Moment hierarchy for the mixed-spin (1, 3/2) Heisenberg model on the two-sublattice hyperhoneycomb lattice, J = (1, 1)

Spins 1 (A sites) and 3/2 (B sites) sit on the infinite hyperhoneycomb lattice (the three-coordinated net (10,3)-b). Its 3D cell has four sites (A1, A2, B1, B2), and B1(0,1,0) is B1 shifted by (0,1,0) cells. Each cell's six bonds form two symmetry classes:
class 1, J₁ = 1: A1–B2, A2–B1 (making dimers)
class 2, J₂ = 1: A1–B1, A1–B1(0,1,0), A2–B2(0,0,−1), A2–B2(1,0,−1) (making chains)
H = Σ J Sᵢ·Sⱼ counts each bond once, with ħ = 1. Bound the ground-state energy per site, e.

Bounds and proved ranges are rounded outwards (lower ends down, upper ends up). Gaps and percentages come from the printed numbers.

Let c₁, c₂ be the means of ⟨S·S⟩ over each class. Then e = 0.5 c₁ + c₂. Squares give a first bound. Their four-spin terms cancel by S×S = iS, and an unbonded pair is given its extreme S·S.
Let S be A1's spin, and L₁ the spin of B2 and L₂ the sum over B1, B1(0,1,0). For U = −5.5 S − L₁ − L₂ + iS×(L₁ + L₂) and V = 5.5 + S·(L₁ + L₂),
  0 ≤ U†·U + V² = 90.75 + 30S·L₁ + 30S·L₂ + 3L₁² + 6L₁·L₂ + 3L₂².
On average S·L₁ = c₁, S·L₂ = 2c₂, L₁² = 3.75, L₁·L₂ ≤ 4.5 and L₂² ≤ 12, so 30c₁ + 60c₂ ≥ −165.
Multiplying by 1/60 gives e ≥ −2.7500.

Any state bounds e from above. These repeat a unit along the given cell vectors, perhaps with commuting or disjoint gates on top, so that interval arithmetic can evaluate them on the infinite lattice.
optimized unit | repeated by | e ≤
four unentangled spins | (1,0,0) (0,1,0) (0,0,1) | −2.25 + 10⁻⁶
four spins with 6 commuting gates exp(−iθSᶻSᶻ), one a bond, in local axes | (1,0,0) (0,1,0) (0,0,1) | −2.5691
one 8-site cluster | (1,0,0) (0,2,0) (0,1,−1) | −2.4589
one 8-site cluster joined by four 2-site gates | (1,1,−2) (1,0,0) (0,1,0) | −2.5853

The matrix ⟨P†Q⟩ over any list of operators is positive semidefinite in every state. A ground state averaged over symmetries keeps its energy, so entries can be equated under translations and 8 point operations, and many vanish or coincide by spin symmetries and time reversal. Optimizing over the remaining entries, or moments, is a semidefinite program, whose dual certificate is verified in interval arithmetic. Lists are centred on A1 and B1, with 1 included, and reach is the sum of an operator's sites' distances from the centre, in bonds. For example, with A1, B2, B1 as sites 0 to 2, the matrix's real part, summed over components, includes
P \ Q | S₀ | S₁ | S₂ | iS₀×S₁ | iS₀×S₂
S₀ | 2 | c₁ | c₂ | −c₁ | −c₂
S₁ | c₁ | 15/4 | ⟨S₁·S₂⟩ | c₁ | 0
S₂ | c₂ | ⟨S₁·S₂⟩ | 15/4 | 0 | c₂
iS₀×S₁ | −c₁ | c₁ | 0 | 15/2 − c₁ − ⟨(S₀·S₁)²⟩ | 2⟨S₁·S₂⟩ − Re⟨(S₀·S₁)(S₀·S₂)⟩
iS₀×S₂ | −c₂ | 0 | c₂ | 2⟨S₁·S₂⟩ − Re⟨(S₀·S₁)(S₀·S₂)⟩ | 15/2 − c₂ − ⟨(S₀·S₂)²⟩

rung | operators added (how many at each centre) | moments | e ≥ | relative gap to −2.5853 | uncertified c₁, c₂ | seconds
1 | Sᵢ to reach 1 (4+4) | 6 | −4.1080 | 59% | −2.74, −2.74 | <0.1
2 | Sᵢ to reach 5 (84+84) | 204 | −4.1080 | 59% | −2.74, −2.74 | 0.1
3 | Sᵢ·Sⱼ on bonds to reach 5 (21+21) | 266 | −4.1080 | 59% | −2.74, −2.74 | 0.1
4 | Sᵢ×Sⱼ on bonds to reach 5 (21+21) | 378 | −2.7194 | 5.2% | −1.81, −1.81 | 0.3
5 | rank-2 SᵢSⱼ on bonds to reach 5 (21+21) | 378 | −2.7194 | 5.2% | −1.81, −1.81 | 0.4
6 | products of spins two steps apart to reach 2 (27+27) | 606 | −2.6669 | 3.2% | −1.78, −1.78 | 0.6
7 | three-spin products to reach 3 (36+36) | 1267 | −2.6552 | 2.7% | −1.77, −1.77 | 1
8 | Sᵢ to reach 6 (140+140); Sᵢ·Sⱼ on bonds to reach 7 (45+45); Sᵢ×Sⱼ on bonds to reach 9 (93+93); rank-2 SᵢSⱼ on bonds to reach 7 (45+45); products of spins two steps apart to reach 6 (162+162); three-spin products to reach 8 (120+120) | 6702 | −2.6446 | 2.3% | −1.76, −1.76 | 100
Rank 2 is the symmetric traceless part of the tensor product, and pairs two steps apart get all three products. Three-spin products live on connected triples, as Sᵢ(Sⱼ·Sₖ) and Sᵢ·(Sⱼ×Sₖ). The levels of a bond require c₁ ≥ −2.5, but rungs 1, 2 and 3 have −2.74, −2.74 and −2.74. Rung 4 has −1.81.

Starting from rung 7's −2.6552, each group of operators is either dropped or extended by one shell, and the extensions' gains were used to choose rung 8:
operators | e ≥ if dropped | next reach (how many) | moments | e ≥ if extended
Sᵢ | −2.7098 | 6 (140+140) | 1772 | −2.6546
Sᵢ·Sⱼ on bonds | −2.6634 | 7 (45+45) | 1420 | −2.6551
Sᵢ×Sⱼ on bonds | −2.7472 | 7 (45+45) | 1569 | −2.6519
rank-2 SᵢSⱼ on bonds | −2.6552 | 7 (45+45) | 1722 | −2.6552
products of spins two steps apart | −2.6657 | 4 (72+72) | 1684 | −2.6523
three-spin products | −2.6669 | 5 (48+48) | 1534 | −2.6534
Dropping Sᵢ×Sⱼ on bonds costs most, 0.092 or 132% of that rung's gap. Of the extensions that were run, that of Sᵢ×Sⱼ on bonds gains most, 0.0033 or 4.7% of that rung's gap.

Rung 8 raises the −2.7500 worked out above to −2.6446, with a separate certificate that isn't printed. So −2.6446 ≤ e ≤ −2.5853, which is 0.3353 to 0.3946 below the unentangled state's −2.25. Quantum Monte Carlo on 1024 sites at temperature 1/20 gives an uncertified −2.6265 ± 0.0005, 31% of the way from the lower bound to the upper. Minimizing and maximizing a mean under rung 7 and e ≤ −2.5853 bounds it too.
symmetry-averaged mean | rung 8, uncertified | best trial state | proved range
c₁ | −1.763 | −1.634 | −2.077 to −1.366
c₂ | −1.763 | −1.768 | −1.902 to −1.547
S·S on A1–A2 (2 steps) | 0.840 | not run | 0.597 to 0.963
S·S on A1–A1(0,1,0) (2 steps) | 0.839 | not run | 0.530 to 0.977
S·S on A1–B2(1,0,0) (3 steps) | −1.220 | not run | −1.602 to −0.660
S·S on A1–B2(0,1,0) (3 steps) | −1.220 | not run | −1.611 to −0.660
S·S on A1–A1(1,0,0) (4 steps) | 0.751 | not run | not run

At other values of J₂, rung 7 and a state with commuting gates, its repeating unit and angles chosen afresh for each row, give these bounds, beside the rung's uncertified means:
J₂ | e ≥ | e ≤ | relative gap | c₁ | c₂ | S·S on A1–A2
0.25 | −1.4572 | −1.3869 | 5.1% | −2.30 | −1.22 | 0.66
0.5 | −1.8118 | −1.7468 | 3.7% | −2.07 | −1.56 | 0.81
0.75 | −2.2209 | −2.1476 | 3.4% | −1.90 | −1.70 | 0.85
1.25 | −3.1037 | −3.0020 | 3.4% | −1.67 | −1.81 | 0.83
1.5 | −3.5612 | −3.4416 | 3.5% | −1.59 | −1.84 | 0.81
2 | −4.4930 | −4.3323 | 3.7% | −1.47 | −1.88 | 0.78